The 5gσ level of ClLi¹⁹⁺ at R = 2.5 bohr

An electron in ℝ³ has H = −½Δ − 17/r_A − 3/r_B in atomic units, with A and B fixed 2.5 apart. In ξ = (r_A+r_B)/2.5 and η = (r_B−r_A)/2.5, 5gσ has axial angular momentum m = 0, no node in ξ and 4 nodes in η. We enclose the 5gσ eigenvalue E.

Bounds are rounded outwards (lower ones down, upper ones up). Gaps and percentages come from the printed numbers, unless stated otherwise.

At R = 0 the level is the 5g state of charge 20, at −8. 1sσ, 2pσ, 3dσ, 4fσ and 5gσ never cross, so at large R they end at −289/2 (n = 1 on A), −289/8 (n = 2 on A), −289/18 (n = 3 on A), −289/32 (n = 4 on A) and −289/50 (n = 5 on A), 5gσ with parabolic numbers n₁ = 0, n₂ = 4.

With E = −(8/25)p², 2r_Ar_B(H−E) splits into
X = −∂(ξ²−1)∂ + p²(ξ²−1) − 50ξ on ξ > 1 and Y = −∂(1−η²)∂ + p²(1−η²) − 35η on |η| < 1.
Let α be X's lowest eigenvalue, and β Y's fifth. Both grow with p, and they cancel at the p of 5gσ. So any p and λ with α ≥ λ ≥ −β prove E ≥ −(8/25)p², and the reverse inequalities prove the reverse.

For a lower bound take p = 5.9 and λ = −42.3, and put ν = 50/2p = 250/59 and x = 11.8(ξ−1). Expand in Laguerre functions, f = e^(−x/2) Σ cₖLₖ(x). X is the diagonal 23.6(k+1/2) − ν(ν−1) − 50, plus D†D with D = x d/dx + x/2 − 191/59. D†D is a sum of squares that link neighbouring k. Dropping the squares that reach k ≥ 2 can only lower X + 42.3. It leaves a diagonal tail ≥ 37.5 and this form, exact in the proof and rounded here:
−9.617c₀² + 13.98c₁² + (3.237c₀ + c₁)².
Gaussian elimination, here and below on the exact form, gives the pivots 0.863 (c₀), 2.83 (c₁). Each negative one counts an eigenvalue under λ, and with no negative pivot, α ≥ −42.3.

On series Σ (2l+1)uₗPₗ(η) of Legendre polynomials, Y − 42.3 has the form Σ [(2l+1)(l²+l−77.3)uₗ² + 35(l+1)(uₗ−uₗ₊₁)² + 34.81(l+1)(l+2)(uₗ−uₗ₊₂)²/(2l+3)]. Dropping the squares that reach l ≥ 10 leaves a tail ≥ 32.7 and this symmetric 10×10 band matrix:
l | diagonal | to l+1 | to l+2 | pivot
0 | −19.09 | −35 | −23.21 | −19.1
1 | −79.13 | −70 | −41.77 | −15.0
2 | −98.62 | −105 | −59.67 | −20.0
3 | −92.97 | −140 | −77.36 | 63.8
4 | −46.09 | −175 | −94.94 | 83.3
5 | 54.52 | −210 | −112.5 | −745
6 | 221.0 | −245 | −130.0 | 430
7 | 465.4 | −280 | −147.4 | 414
8 | 634.9 | −315 | – | 330
9 | 703.7 | – | – | 82.1
With 4 negative pivots, β ≥ 42.3 and E ≥ −(8/25)(5.9)² ≥ −11.14.

For an upper bound keep every square, but set the coefficients with k ≥ 2 or l ≥ 10 to zero, which can only raise α and β. At p = 5.72, λ = −42.5 and ν = 625/143, X + 42.5 gives
−10.79c₀² + 12.09c₁² + (3.371c₀ + c₁)² + (2.371c₁)²,
with pivots 0.569 (c₀), −1.25 (c₁), so α < −42.5. Y − 42.5 gives Σ [(2l+1)(l²+l−77.5)uₗ² + 35(l+1)(uₗ−uₗ₊₁)² + 32.7184(l+1)(l+2)(uₗ−uₗ₊₂)²/(2l+3)]:
l | diagonal | to l+1 | to l+2 | pivot
0 | −20.69 | −35 | −21.81 | −20.7
1 | −82.24 | −70 | −39.26 | −23.0
2 | −104.6 | −105 | −56.09 | −34.0
3 | −101.5 | −140 | −72.71 | 34.7
4 | −57.18 | −175 | −89.23 | −68.2
5 | 40.91 | −210 | −105.7 | 1213
6 | 204.9 | −245 | −122.1 | 294
7 | 446.8 | −280 | −138.6 | 259
8 | 778.6 | −315 | – | 185
9 | 1212 | – | – | −301
With 5 negative pivots, β < 42.5 and E < −10.46.

Keeping N Laguerre and L Legendre terms, and tuning p, gives these bounds on E. The spreads are the distances between the two bounds on α, and on β, at the true p.
N | L | α spread | β spread | lower | upper | gap/(−E) | time
0 | 0 | – | – | −337 | none | – | 7 ms
2 | 6 | 0.2 | 26 | −19.1 | −8.1 | 104% | 7 ms
2 | 8 | 0.2 | 6 | −12.1 | −9.9 | 21% | 9 ms
2 | 10 | 0.2 | 0.7 | −11.00 | −10.52 | 4.5% | 7 ms
3 | 12 | 0.0008 | 0.03 | −10.609 | −10.594 | 0.14% | 8 ms
3 | 14 | 0.0008 | 0.0003 | −10.59671 | −10.59620 | 0.0048% | 10 ms
4 | 16 | 2×10⁻⁷ | 2×10⁻⁶ | −10.59626551 | −10.59626468 | 7.8×10⁻⁶% | 9 ms
The first row, with no squares, solves 2p + 25/p − 625/p² = 65. With long cuts but one whole group of squares omitted, the bound is −45.8 without p²(1−η²) (332% too low), −24.4 without 35(1−η) (130% too low) and −13.6 without D†D (28% too low).

Uncertified, the eigenfunctions of X and Y for 5gσ have ⟨ξ⟩ = 1.124, ⟨ξ²⟩ = 1.279, ⟨η⟩ = −0.346 and ⟨η²⟩ = 0.566. So ⟨1/r_A⟩ = (4/5)(1.124 − 0.346)/(1.279 − 0.566) = 0.873, ⟨1/r_B⟩ = (4/5)(1.124 + 0.346)/(1.279 − 0.566) = 1.65. Their unrounded values give ⟨−½Δ⟩ = 9.21 and, by the virial theorem, dE/dR = 0.55.

Changing the number of η nodes from 4, cuts that reach a gap of 0.01% before rounding give:
level | ξ, η nodes | p | N | L | E
1sσ | 0, 0 | 21 | 2 | 18 | [−145.71, −145.69]
2pσ | 0, 1 | 11 | 2 | 15 | [−37.416, −37.413]
3dσ | 0, 2 | 7.4 | 3 | 14 | [−17.575, −17.573]
4fσ | 0, 3 | 6.1 | 3 | 13 | [−11.725, −11.723]
5gσ | 0, 4 | 5.8 | 3 | 14 | [−10.597, −10.596]
6hσ | 0, 5 | 4.8 | 4 | 14 | [−7.2798, −7.2795]